The saturation field of the Hubbard model on the square lattice of plaquettes

Spin-½ electrons move on an infinite two-dimensional lattice with sites A, B, C and D in each cell. Each cell's bonds, with the far end's cell offset in brackets, are of two types:
  α (in plaquettes): A–B, A–C, B–D, C–D, with t = 1
  β (between plaquettes): B–A(1,0), D–C(1,0), C–A(0,1), D–B(0,1), with t = 0.5
Each site has four bonds.

  H = −Σ_bonds t T_ij + Σ_sites U d_i,

with T_ij = Σ_σ (c†_iσ c_jσ + h.c.), n_i = n_i↑ + n_i↓ and d_i = n_i↑ n_i↓. Here U = 4. There is n = 1 electron per site. A field adds −ω times the total Sᶻ. What is the least ω = ω_c at which the state with all spins up is a ground state?

Bounds are rounded outwards (lower ones down, upper ones up), and Lanczos's values of Δ up. Percentages come from the printed bounds.

A lower bound on ω_c. The polarized state cannot hop, and is an eigenstate of H with energy 0 per site. If one flipped spin changes H by Δ, a dilute gas of them wins for ω < −Δ. Apply S⁻_A − S⁻_B − S⁻_C + S⁻_D, summed over the cells R with phase exp(ik·R) at k = (0, 0). Lanczos's recursion from this state has the diagonal elements 0, 4, 4, 4, 4 and squared couplings 10, 11.6, 968/145, 42010/3509. Two vectors give Δ = 2 − √(4 + 10) ≤ −1.7416, and further ones −2.2654, −2.3789 and −2.4359.
A larger basis has every configuration, up to translation, that H reaches in a few steps from a flip within one site. With 100 of them, the lowest Δ is about −2.399 at k = (0, 0), −2.287 at (0, π/2), −2.126 at (0, π), −2.294 at (π/3, π/3), −2.036 at (2π/3, 2π/3), −2.016 at (π, π/2) and −1.860 at (π, π). At k = (0, 0) the proved bounds are:
steps | configurations | ω_c is at least
1 | 20 | 1.7416
2 | 52 | 2.2676
3 | 100 | 2.3990
4 | 164 | 2.4460
6 | 340 | 2.4705
9 | 724 | 2.4750
10 | 884 | 2.4752
The flip can also fall apart. A hole at k = (0, 0) changes H by at most −3.0000, and a distant down electron at k = (0, 0) by at most 1.0000, so ω_c ≥ 2, which is no better.

An upper bound. Spread the terms of one cell of H − ωSᶻ − μ Σ n_i over equivalent places in a cluster operator h, or in several (I, II, …). The whole is then a positive sum of symmetric copies of these, so if all spins up is lowest in each, it is an exact ground state. The table has the least ω for which this was proved, with each type of term's total shared equally and with the shares optimized. In equal sharing, each of several clusters counts once for every symmetric copy that it has per cell. All sites are equivalent. Sites are named by position, so B10 is site B of cell (1,0).
row | sites | bonds | equal weights | optimized | excess over 2.4752 | seconds
(a) | A00 B00; B00 A10 | 1α; 1β | 6.247 | 4.325 | 75% | <0.1
(b) | B00 D00 A10 | 1α 1β | 4.776 | 3.773 | 52% | <0.1
(c) | B00 D00 A10 C10 | 2α 2β | 3.559 | 3.559 | 44% | <0.1
(d) | A00 B00 D00 A10 | 2α 1β | 4.681 | 3.465 | 40% | 0.1
(e) | A00 B00 C00 D00 A01 | 4α 1β | 4.222 | 3.308 | 34% | 0.3
(f) | B00 C00 D00 B01 C10 | 2α 2β | 5.615 | 3.276 | 32% | 0.2
(g) | A00 B00 C00 D00 A01 B01 | 5α 2β | 3.529 | 3.174 | 28% | 0.7
(h) | A00 B00 C00 D00 B01 C10 | 4α 2β | 4.239 | 3.150 | 27% | 1
(i) | A00 B00 C00 D00 A01 B01 C01 | 6α 2β | 3.950 | 3.084 | 25% | 4
(j) | A00 B00 C00 D00 A01 B01 C10 | 5α 3β | 3.897 | 3.060 | 24% | 4

Row (a), with sites numbered from 1 as listed, has bonds α 12 in I and β 12 in II. At ω = 4.33 and μ = 1.172, take
  h on I = −4 T_12 + 10.667(d_1 + d_2)/2 − 2.46(n_1 + n_2)/2 − 11.543(Sᶻ_1 + Sᶻ_2)/2.
  h on II = −2 T_12 + 5.333(d_1 + d_2)/2 − 2.228(n_1 + n_2)/2 − 5.777(Sᶻ_1 + Sᶻ_2)/2.
All spins up has −8.2315 and −5.1165. With Sᶻ lower by ½, 1, 3/2, … the lowest levels exceed that by about 0.12, 0.005, 5.89, 11.54 on I; 0.56, 0.005, 3.45, 5.78 on II. So ω_c ≤ 4.33. The table's 4.325 has a separate certificate, not shown, with less rounded coefficients.

Row (b) has bonds α 12, β 13. At ω = 3.78 and μ = 2.038, take
  h = −4 T_12 − 2 T_13 + 11.544 d_1 + 5.333 d_2 − 0.877 d_3 − 5.823 n_1 − 2.717 n_2 + 0.388 n_3 − 7.555 Sᶻ_1 − 5.04 Sᶻ_2 − 2.525 Sᶻ_3.
All spins up has −15.712. The levels exceed that by about 0.13, 0.01, 1.35, 3.04, 11.21, 15.12. So ω_c ≤ 3.78. The table's 3.773 has a separate certificate.

Row (g) has bonds α 12 13 24 34 56, β 35 46. At ω = 3.18 and μ = 2, take
  h = −0.077 T_12 − 1.68(T_13 + T_24)/2 − 1.884 T_34 − 0.359 T_56 − 2(T_35 + T_46)/2 + 1.278(d_1 + d_2)/2 + 11.777(d_3 + d_4)/2 + 2.945(d_5 + d_6)/2 − 0.639(n_1 + n_2)/2 − 5.888(n_3 + n_4)/2 − 1.473(n_5 + n_6)/2 − 1.934(Sᶻ_1 + Sᶻ_2)/2 − 7.915(Sᶻ_3 + Sᶻ_4)/2 − 2.871(Sᶻ_5 + Sᶻ_6)/2.
All spins up has −14.36. The levels exceed that by about 0.27, 0.004, 0.60, 0.78, 1.45, 1.64, 2.74, 3.13, 5.38, 6.23, 10.77, 12.72. So ω_c ≤ 3.18. The table's 3.174 has a separate certificate.

Row (h) has bonds α 12 13 24 34, β 45 46. At ω = 3.15 and μ = 1.994, take
  h = −0.712(T_12 + T_13)/2 − 3.288(T_24 + T_34)/2 − 2(T_45 + T_46)/2 + 0.338 d_1 + 4.973(d_2 + d_3)/2 + 8.976 d_4 + 1.713(d_5 + d_6)/2 − 0.165 n_1 − 2.479(n_2 + n_3)/2 − 4.484 n_4 − 0.848(n_5 + n_6)/2 − 0.766 Sᶻ_1 − 4.297(Sᶻ_2 + Sᶻ_3)/2 − 5.534 Sᶻ_4 − 2.003(Sᶻ_5 + Sᶻ_6)/2.
All spins up has −14.276. The levels exceed that by about 0.23, 0.0004, 0.45, 0.65, 1.33, 1.53, 2.66, 3.16, 4.55, 5.01, 10.60, 12.60. So ω_c ≤ 3.15.

Row (j) is best, and equal weights reach only 3.529. Result: 2.4752 ≤ ω_c ≤ 3.06. So no larger complex can lie more than 0.5848 per flip below the best of the trial states. The upper bound comes from row (j), by a separate certificate that is not shown.